Bounding an observable with 2-RDM conditions: 8 electrons in 6 orbitals of nitric acid with its N–O4 bond stretched to 1.40 Å

Nitric acid (HNO₃, SMILES O[N+](=O)[O-], with its heavy atoms numbered from the left), with its N–O4 bond stretched from 1.17 to 1.40 Å. It lies in the xy plane. Bond lengths in Å: N–O3 1.18. We keep 8 electrons in 6 localized RHF/6-31G orbitals, and freeze the other 24. Filled in the mean field: 1 = σ(N–O3), 2 = σ(N–O4), 3 = πz(N–O3), 4 = p(O3). Empty: 5 = πz*(O3–N–O4), 6 = σ*(N–O3).

H = Σ h_pq E_pq + ½ Σ (pq|rs)(E_pq E_rs − δ_qr E_ps), where E_pq = a_p†a_q + b_p†b_q, and a and b annihilate up and down electrons. Our bounds are for this finite model, defined by these rounded integrals, with h_pq = h_qp, (pq|rs) = (qp|rs) = (rs|pq) and all others zero. Repulsion integrals under 3 were replaced by their mean field. All energies are in millihartree.
h11 = −5754, h22 = −4283, h33 = −4459, h44 = −4408, h55 = −3894, h66 = −4161, h12 = −183, h14 = −23, h16 = 159, h24 = −150, h26 = −147, h35 = −133, h46 = −1
(11|11) = 913, (11|22) = 485, (11|33) = 640, (11|44) = 638, (11|55) = 579, (11|66) = 809, (22|22) = 787, (22|33) = 413, (22|44) = 320, (22|55) = 517, (22|66) = 491, (33|33) = 598, (33|44) = 586, (33|55) = 525, (33|66) = 619, (44|44) = 763, (44|55) = 470, (44|66) = 633, (55|55) = 544, (55|66) = 574, (66|66) = 780
(12|12) = 16, (13|13) = 65, (14|14) = 50, (15|15) = 27, (16|16) = 202, (23|23) = 22, (24|24) = 4, (25|25) = 38, (26|26) = 27, (34|34) = 26, (35|35) = 164, (36|36) = 32, (45|45) = 13, (46|46) = 34, (56|56) = 36
(11|12) = 16, (11|16) = −11, (11|24) = 26, (11|26) = 41, (11|35) = 12, (22|12) = 5, (22|14) = 18, (22|16) = 118, (22|24) = −5, (22|26) = −30, (22|35) = −138, (22|46) = 5, (33|12) = 9, (33|16) = −52, (33|24) = 15, (33|26) = 26, (33|35) = 66, (44|16) = −152, (44|24) = 17, (44|26) = 35, (44|35) = 151, (44|46) = −3, (55|12) = 10, (55|16) = 33, (55|24) = 7, (55|26) = 7, (55|35) = −36, (66|12) = 9, (66|16) = −29, (66|24) = 20, (66|26) = 29, (66|35) = 26
(12|14) = 10, (12|16) = 18, (12|24) = 4, (12|26) = 16, (12|35) = −12, (13|15) = −7, (13|23) = 15, (13|25) = −22, (13|36) = −6, (13|56) = −43, (14|26) = 5, (14|46) = −32, (15|23) = −13, (15|25) = 15, (15|36) = −27, (15|56) = 10, (16|26) = −14, (16|35) = −141, (23|25) = −28, (23|36) = 9, (23|56) = −11, (24|26) = 6, (24|35) = 3, (25|36) = −9, (25|56) = 16, (26|35) = 16, (34|45) = 17

We want two-sided bounds on A = m1n5, a charge correlation of σ(N–O3) and πz*(O3–N–O4), in the lowest singlet. Which conditions matter for it? The variational 2-RDM (two-electron reduced density matrix) lower bound, or bootstrap, is a semidefinite program. Its unknowns are the one- and two-body moments (expectation values), and it minimizes ⟨H⟩ under conditions that the true state meets. The moments that it finds, the minimizer, need not be those of any state. They can be taken real, and averaged over spin rotations and the changes of orbitals' signs that leave H unchanged. We start with the sum rules ⟨N⟩ = 8, ⟨E_pq N⟩ = 8⟨E_pq⟩ and ⟨S²⟩ = 0, and with ⟨O†O⟩ ≥ 0 for every O that removes two electrons (the P condition), adds two (Q) or moves one (G). To bound A, we minimize ⟨A⟩ or ⟨−A⟩ instead, with the ceiling ⟨H⟩ ≤ −22854.41, which is just above the energy of the trial state. At each step we try further conditions, going on to larger ones, up to a limit, if none gains much. We shortlist them by their results, and from that list keep the cheapest that narrows the range at least nine tenths as much as the best. Tables also give the gain in the energy bound.

For orbital 1, say, α1 = a1†a1, β1 = b1†b1, α1′ = 1 − α1, n1 = E11, m1 = 2 − n1, S1 is its spin, and z1, s1 and d1 project on zero, single and double occupation. A configuration lists the number of electrons in each orbital. We compare with a trial state, here the lowest singlet eigenvector, at −22854.419. Its main configurations, with their weights rounded down, are 222200 95.3%, 220220 2.7%, 121211 0.96%, 022202 0.33%, 221210 0.32%, 211211 0.07%. Numbers are computed in floating point unless they are called proved. Proved bounds are rounded outwards. Unproved energies and gains can be off by 1 in their last digit, as we round them so that they add up. Working uses the printed numbers, an expectation value given without working uses the unrounded moments, and a 0 may be a small number rounded.

The trial state has ⟨A⟩ = 0.01153. Adding λA to H, made Hermitian, would change its energy by λ⟨A⟩ − ½χλ² to second order, with χ = 0.0138 per hartree. So actual states with a small extra energy g can shift ⟨A⟩ by about √(2χg). P, Q and G bound the energy by −22856.780, which is g = 2.370 below the ceiling, and that suggests a range of ±0.00809. Diagonalizing H + λA for all λ shows that actual singlet states within that g shift it by −0.00650 and +0.01015 at most.

Step 1. The range is 0.00566 to 0.02992, a width of 0.02426. We always look at the end that is further from the trial state's value. Here that is the upper end, the minimizer of ⟨−A⟩. We show a few of the moments, rounded, in units of 10⁻⁴. We mostly pick ones that differ a lot from the trial state's, or that A or a test below depends on.
moment | meaning | trial state | minimizer
m1 | holes in σ(N–O3) | 175 | 263
n5 | electrons in πz*(O3–N–O4) | 704 | 845
z1 | σ(N–O3) empty | 37 | 79
m1n5 | holes in σ(N–O3) times electrons in πz*(O3–N–O4) | 115 | 299
n5n6 | electrons in πz*(O3–N–O4) times electrons in σ*(N–O3) | 120 | 316
S1·S5 | spin correlation of σ(N–O3) and πz*(O3–N–O4) | 22 | 45
E61² | a pair from σ(N–O3) to σ*(N–O3) | −1189 | −1676
Against the trial state, the minimizer changes the terms of H that move no electrons by +19.65. Among the others, it saves most on moving a pair from σ(N–O3) to σ*(N–O3) (−9.83), then two electrons from σ(N–O3) and πz(N–O3) to πz*(O3–N–O4) and σ*(N–O3) (−4.23), then a pair from πz(N–O3) to πz*(O3–N–O4) (−4.03).
With K = n5 + n6 electrons excited, ⟨K(K − 1)⟩/⟨K⟩ would be 1 for double excitations alone. It is 1.00 in the trial state and 1.36 in the minimizer, whose excitations come in larger bunches.

In the first two steps we search separately for broken equations ⟨[H, E_pq]⟩ = 0, and may reserve a numbered test for one of them, even if other kinds of test promise more. To find the other numbered tests, we scan thousands of simple inequalities at the minimizer, and pick a few that it breaks, favouring short ones with a large estimated gain.

(1) An eigenstate's energy doesn't change to first order when σ(N–O4) is rotated into σ(N–O3), so ⟨[H, E12]⟩ = 0. We write out the commutator's largest terms, with the moments as plain numbers, and add the others last.
⟨[H, E12]⟩ = ⟨−141 E62E53 − 159 m1 + 175 E61E62 − 16 E61E53 + 14 E61² + 318 E21n6 − 141 E62E35 + …⟩ = −141(−0.0492) − 159(0.0263) + 175(0.0196) − 16(0.1954) + 14(−0.1676) + 318(0.0062) − 141(0.0109) + (−2.42) ≈ −1.27, which is impossible.

(2) The spin of πz*(O3–N–O4) can couple to σ(N–O3) only while that holds one electron, and S1·S5 is −¾ in a singlet and ¼ in a triplet. So S1·S5 ≤ ¼ s1.
⟨¼ s1 − S1·S5⟩ = ¼(104) − 45 = −19, which is impossible. The trial state gives 3.5.

(3) The spin of σ(N–O3) can't pair fully with πz(N–O3) and σ*(N–O3) at once. They have spin j ≤ 1, and its product with a spin ½ is at least −(j + 1)/2. So S1·(S3 + S6) ≥ −s1.
⟨s1 + S1·S3 + S1·S6⟩ = 104 + (−58) + (−66) = −20, which is impossible. The trial state gives 4.6.

Erdahl's T1 condition is ⟨O†O + OO†⟩ ≥ 0 for any sum O of products of three annihilators. The three-body terms cancel. T2 is like T1, but for products of a creator followed by two annihilators. T2′ extends T2 by letting each of its two squares add its own single annihilators, on any of the same orbitals, to O. Braces limit O to some orbitals. Three sets in braces give the orbitals for each of O's three factors. Doublet or quartet limits O to that spin. We can ask that a few orbitals have a positive reduced density matrix, with only the electron numbers and spins that the other orbitals can complete. Its higher moments are new unknowns, shared with any other condition on those orbitals. The Brillouin conditions are ⟨[H, E_pq]⟩ = 0, which holds in any eigenstate.
A condition's cost is its number of Lagrange multipliers: one for an equation or inequality, and r(r + 1)/2 for each spin block with r rows, which makes 2034 for P, Q and G.
To search for good orbitals for a type of condition, we estimate the gains of many choices for the end that we look at, solve with up to three of the most promising, and list the best for that end. Other candidates may just take the orbitals of a numbered test. In all we solve with 16 conditions, and list 10.
condition | cost | energy gain | least ⟨A⟩ | greatest ⟨A⟩ | width
(2) alone | 1 | 0.005 | 0.00566 | 0.02892 | 0.02326
(1) alone | 1 | 0.000 | 0.00571 | 0.02979 | 0.02408
density matrix of {1,5} | 15 | 0.005 | 0.00566 | 0.02892 | 0.02326
Brillouin conditions | 15 | 0.000 | 0.00573 | 0.02976 | 0.02403
doublet T2 on {3,5}†{1}{1,6} | 21 | 0.022 | 0.00573 | 0.02800 | 0.02227
T2′ on {1}†{1}{5} | 22 | 0.000 | 0.00566 | 0.02976 | 0.02410
quartet T1 on {1,2,3,4,5} | 55 | 0.000 | 0.00566 | 0.02992 | 0.02426
(3) for every choice of orbitals | 60 | 0.056 | 0.00571 | 0.02896 | 0.02325
density matrix of {1,3,6} | 91 | 0.267 | 0.00592 | 0.02724 | 0.02132
density matrix of {1,5,6} | 91 | 0.202 | 0.00591 | 0.02584 | 0.01993
The Brillouin conditions close 0% of the energy gap, and 1% of the range. We keep the density matrix of {1,5,6}.

Step 2. We look at the upper end, the minimizer of ⟨−A⟩.
moment | meaning | trial state | minimizer
m1n5 | holes in σ(N–O3) times electrons in πz*(O3–N–O4) | 115 | 258
m1n6 | holes in σ(N–O3) times electrons in σ*(N–O3) | 247 | 376
n5n6 | electrons in πz*(O3–N–O4) times electrons in σ*(N–O3) | 120 | 267
E61E53 | electrons from σ(N–O3) to σ*(N–O3) and from πz(N–O3) to πz*(O3–N–O4) | 1814 | 2166
E63E15 | electrons from πz(N–O3) to σ*(N–O3) and from πz*(O3–N–O4) to σ(N–O3) | 6 | 51
⟨K(K − 1)⟩/⟨K⟩ is 1.27, against 1.00 in the trial state.

(4) This tests the amplitude for moving two electrons from πz(N–O3) and πz*(O3–N–O4) to σ(N–O3) and σ*(N–O3) with the T2′ operators u = E36a1, v = a1E15 and w = n6a5, writing (u,v) for ⟨u†v + vu†⟩.
(u,u) = ⟨m1 − ½ m1m3 − ½ m1n6 + ½ m3n6 − 2 S3·S6⟩ = 251 − ½(227) − ½(376) + ½(231) − 2(26) = 13
(v,v) = ⟨m1 − z1 − 2 S1·S5⟩ = 251 − 62 − 2(19) = 151
(w,w) = ⟨n6 + 2 d6⟩ = 268 + 2(75) = 418
(u,v) = ⟨E63E15⟩ = 51
(u,w) = ⟨−½ E63E15⟩ = −½(51) = −25.5
(v,w) = ⟨½ m1n6⟩ = ½(376) = 188
For O = 3u − 2v + w, (O,O) = 9(13) + 4(151) + 418 − 12(51) + 6(−25.5) − 4(188) = −378, which is impossible. The trial state gives 273.

(5) This tests the amplitude for moving two electrons from πz(N–O3) and πz*(O3–N–O4) to σ(N–O3) and σ*(N–O3) with the T2 operators u = b3†a1a6, v = b3†a3a5 and w = b6†a5a6.
(u,u) = ⟨α1β3′α6 + α1′β3α6′⟩ = ⟨½ m1 − ¼ m1m3 − ¼ m1n6 + ¼ m3n6 + ⅓ S1·S3 + ⅓ S1·S6 + ⅓ S3·S6⟩ = ½(251) − ¼(227) − ¼(376) + ¼(231) + ⅓(−39) + ⅓(−77) + ⅓(26) = 2.5
(v,v) = ⟨α3β3′α5 + α3′β3α5′⟩ = ⟨½ m3 − z3 + ⅔ S3·S5⟩ = ½(769) − 322 + ⅔(−81) = 8.5
(w,w) = ⟨α5α6β6′ + α5′α6′β6⟩ = ⟨½ n6 − d6 + ⅔ S5·S6⟩ = ½(268) − 75 + ⅔(−31) ≈ 38
(u,v) = ⟨a1†a6†a5a3⟩ = ⟨⅙ E13E65 − ⅙ E63E15⟩ = ⅙(61) − ⅙(51) ≈ 1.7
(u,w) = ⟨−a1†b6†b3a5⟩ = ⟨−⅙ E13E65 − ⅓ E63E15⟩ = −⅙(61) − ⅓(51) ≈ −27.2
(v,w) = ⟨a3†b6†b3a6⟩ = ⟨−⅔ S3·S6⟩ = −⅔(26) ≈ −17.3
For O = 2u + v + w, (O,O) = 4(2.5) + 8.5 + 38 + 4(1.7) + 4(−27.2) + 2(−17.3) ≈ −80, which is impossible. The trial state gives 22.1.

We solve with 27 conditions, and list 10. From a long list like this one we also drop some at random, but never the best of all for that end.
condition | cost | energy gain | least ⟨A⟩ | greatest ⟨A⟩ | width
(4) alone | 1 | 0.000 | 0.00591 | 0.02538 | 0.01947
(5) alone | 1 | 0.048 | 0.00591 | 0.02496 | 0.01905
(4) with any coefficients | 6 | 0.000 | 0.00591 | 0.02536 | 0.01945
Brillouin conditions | 15 | 0.004 | 0.00602 | 0.02577 | 0.01975
T1 on {3,5,6} | 37 | 0.001 | 0.00591 | 0.02584 | 0.01993
T2′ on {1,4} | 81 | 0.039 | 0.00591 | 0.02581 | 0.01990
density matrix of {3,5,6} | 91 | 0.103 | 0.00597 | 0.02439 | 0.01842
T2′ on {1,6}†{3,5}{3,5} | 139 | 0.173 | 0.00597 | 0.02409 | 0.01812
T1 on {1,3,5,6} | 220 | 0.243 | 0.00602 | 0.02289 | 0.01687
T2′ on {1,2,6}†{3,5}{3,5} | 259 | 0.241 | 0.00606 | 0.02370 | 0.01764
We keep T1 on {1,3,5,6}.

Step 3. We look at the upper end, the minimizer of ⟨−A⟩. The unit is now 10⁻⁵.
moment | meaning | trial state | minimizer
n6 | electrons in σ*(N–O3) | 1952 | 2632
z4 | p(O3) empty | 48 | 165
m1n5 | holes in σ(N–O3) times electrons in πz*(O3–N–O4) | 1153 | 2289
n5n6 | electrons in πz*(O3–N–O4) times electrons in σ*(N–O3) | 1204 | 2496
E61E53 | electrons from σ(N–O3) to σ*(N–O3) and from πz(N–O3) to πz*(O3–N–O4) | 18142 | 21965
⟨K(K − 1)⟩/⟨K⟩ is 1.17, against 1.00 in the trial state.

(6) The spin of p(O3) can't pair fully with σ(N–O4) and πz*(O3–N–O4) at once. They have spin j ≤ 1. So S4·(S2 + S5) ≥ −s4.
⟨s4 + S2·S4 + S4·S5⟩ = 81 + (−37) + (−62) = −18, which is impossible. The trial state gives 0.6.

We solve with 20 conditions, and list 10.
condition | cost | energy gain | least ⟨A⟩ | greatest ⟨A⟩ | width
(6) alone | 1 | 0.015 | 0.00606 | 0.02287 | 0.01681
Brillouin conditions | 15 | 0.009 | 0.00612 | 0.02286 | 0.01674
T1 on {1,2,3} | 37 | 0.000 | 0.00602 | 0.02289 | 0.01687
density matrix of {1,2,6} | 91 | 0.158 | 0.00624 | 0.02196 | 0.01572
doublet T2 on {3,5}†{1,6}{1,2,6} | 136 | 0.102 | 0.00608 | 0.02274 | 0.01666
density matrices of {1,2,6} and {1,4,6} | 182 | 0.252 | 0.00625 | 0.02149 | 0.01524
T1 on {1,2,4,6} | 220 | 0.015 | 0.00603 | 0.02277 | 0.01674
T2 on {1,2,3}†{1,3}{5,6} | 378 | 0.082 | 0.00611 | 0.02255 | 0.01644
density matrix of {1,3,5,6} | 507 | 0.914 | 0.00728 | 0.01788 | 0.01060
doublet T2 on {1,2,5,6}†{3,5}{3,5,6} | 528 | 0.146 | 0.00614 | 0.02272 | 0.01658
We keep the density matrix of {1,3,5,6}.

Step 4. We look at the upper end, the minimizer of ⟨−A⟩.
moment | meaning | trial state | minimizer
m1 | holes in σ(N–O3) | 1746 | 2260
z4 | p(O3) empty | 48 | 71
m1n5 | holes in σ(N–O3) times electrons in πz*(O3–N–O4) | 1153 | 1788
m2m4 | holes in σ(N–O4) times holes in p(O3) | 2 | 90
E61E53 | electrons from σ(N–O3) to σ*(N–O3) and from πz(N–O3) to πz*(O3–N–O4) | 18142 | 21572

(7) An orbital that is empty or doubly occupied acts as a spin ½ (Anderson's pseudospin), which adding a pair flips. W = ¼[(n2 − 1)(n4 − 1) + (E24² + E42²)] is a product of the pseudospins of σ(N–O4) and p(O3). It is ¼ or −¾ if neither is singly occupied, and otherwise 0. So W ≤ ¼(1 − s2).
⟨¼(1 − s2) − W⟩ = ⟨¼ m4 + ½ z2 − ¼ m2m4 − ½ E42²⟩ = ¼(153) + ½(59) − ¼(90) − ½(105) = −7.25, which is impossible. The trial state gives 8.4.

(8) W = 3 S3·S4 + 2 S4·S5 vanishes unless p(O3) has an unpaired electron. If only orbital 3 has one too, W ≥ −9/4, and if only 5 has, W ≥ −3/2. If both have, W is 5/4 in the quartet and −5/4 ± ½√7 in the doublets. So, rounding down, W ≥ −(21/8) s4.
⟨(21/8) s4 + 3 S3·S4 + 2 S4·S5⟩ = (21/8)(11) + 3(−12) + 2(−12) ≈ −31, which is impossible. The trial state gives 3.5.

We solve with 25 conditions, and list 10.
condition | cost | energy gain | least ⟨A⟩ | greatest ⟨A⟩ | width
(8) alone | 1 | 0.006 | 0.00728 | 0.01781 | 0.01053
(7) alone | 1 | 0.005 | 0.00728 | 0.01785 | 0.01057
Brillouin conditions | 15 | 0.034 | 0.00746 | 0.01783 | 0.01037
(7) for every choice of orbitals | 30 | 0.005 | 0.00728 | 0.01785 | 0.01057
density matrix of {3,4,5} | 91 | 0.027 | 0.00731 | 0.01777 | 0.01046
T2 on {1,2}†{1,6}{2,6} | 126 | 0.061 | 0.00734 | 0.01770 | 0.01036
T1 on {1,2,3,4} | 220 | 0.000 | 0.00728 | 0.01788 | 0.01060
density matrix of {1,2,5,6} | 507 | 0.544 | 0.00835 | 0.01562 | 0.00727
T2′ on {1,2,6} | 606 | 0.079 | 0.00739 | 0.01766 | 0.01027
T2′ on {1,2}†{1,4,6}{2,4,6} | 744 | 0.070 | 0.00737 | 0.01765 | 0.01028
We keep the density matrix of {1,2,5,6}.

Step 5. We look at the upper end, the minimizer of ⟨−A⟩.
moment | meaning | trial state | minimizer
m1 | holes in σ(N–O3) | 1746 | 2082
m1n5 | holes in σ(N–O3) times electrons in πz*(O3–N–O4) | 1153 | 1562
S1·S6 | spin correlation of σ(N–O3) and σ*(N–O3) | −622 | −789
S4·S5 | spin correlation of p(O3) and πz*(O3–N–O4) | 0 | −32
E61E53 | electrons from σ(N–O3) to σ*(N–O3) and from πz(N–O3) to πz*(O3–N–O4) | 18142 | 20454

(9) An odd number of electrons in πz*(O3–N–O4) leaves a net spin. With Y = n5 − 1 and T = 2 S4 + S5, Y + 2Tz is odd, so its square is at least 1, and averaging over rotations gives 3Y² + 4T² ≥ 3.
⟨Y²⟩ = ⟨1 − n5 + 2 d5⟩ = 100000 − 7355 + 2(2856) = 98357
⟨T²⟩ = ⟨3 s4 + ¾ s5 + 4 S4·S5⟩ = 3(27) + ¾(1643) + 4(−32) ≈ 1185
⟨3Y² + 4T² − 3⟩ = 3(98357) + 4(1185) − 300000 = −189, which is impossible. The trial state gives 15.7.

We solve with 23 conditions, and list 10.
condition | cost | energy gain | least ⟨A⟩ | greatest ⟨A⟩ | width
Brillouin conditions | 15 | 0.008 | 0.00849 | 0.01560 | 0.00711
density matrix of {4,5} | 15 | 0.010 | 0.00837 | 0.01553 | 0.00716
(9) for every choice of orbitals | 30 | 0.010 | 0.00837 | 0.01553 | 0.00716
density matrices of {1,4,5}, {2,4,5}, {3,4,5} and {4,5,6} | 364 | 0.067 | 0.00858 | 0.01520 | 0.00662
T2 on {2,4,5} | 423 | 0.024 | 0.00842 | 0.01546 | 0.00704
density matrix of {1,2,4,6} | 507 | 0.097 | 0.00864 | 0.01496 | 0.00632
T2′ on {4,5}†{4,6}{2,3,5} | 673 | 0.029 | 0.00843 | 0.01542 | 0.00699
quartet T2 on {1,2,3,6}†{1,3,4,5,6}{2,3,4,5,6} | 1830 | 0.118 | 0.00871 | 0.01496 | 0.00625
all of T1 | 2695 | 0.093 | 0.00861 | 0.01504 | 0.00643
T2′ on {1,2,3,5,6}†{3,5,6}{1,2,3,5,6} | 7705 | 0.295 | 0.00959 | 0.01422 | 0.00463
We keep T2′ on {1,2,3,5,6}†{3,5,6}{1,2,3,5,6}.

For comparison, we add whole conditions to P, Q and G in place of ours.
condition | cost | energy gap | width | width with the Brillouin conditions too
all of T1 | 2695 | 1.384 | 0.01380 | 0.01367
all of T2′ | 30201 | 0.042 | 0.00275 | 0.00273

For the conditions that we kept, the Lagrange multipliers write A and −A as constants plus terms with nonnegative expectation values (sum-of-squares certificates, too long to print). Rounding them and the trial state, checking in exact arithmetic and rounding the result outwards proves 0.00959 ≤ ⟨A⟩ ≤ 0.01423.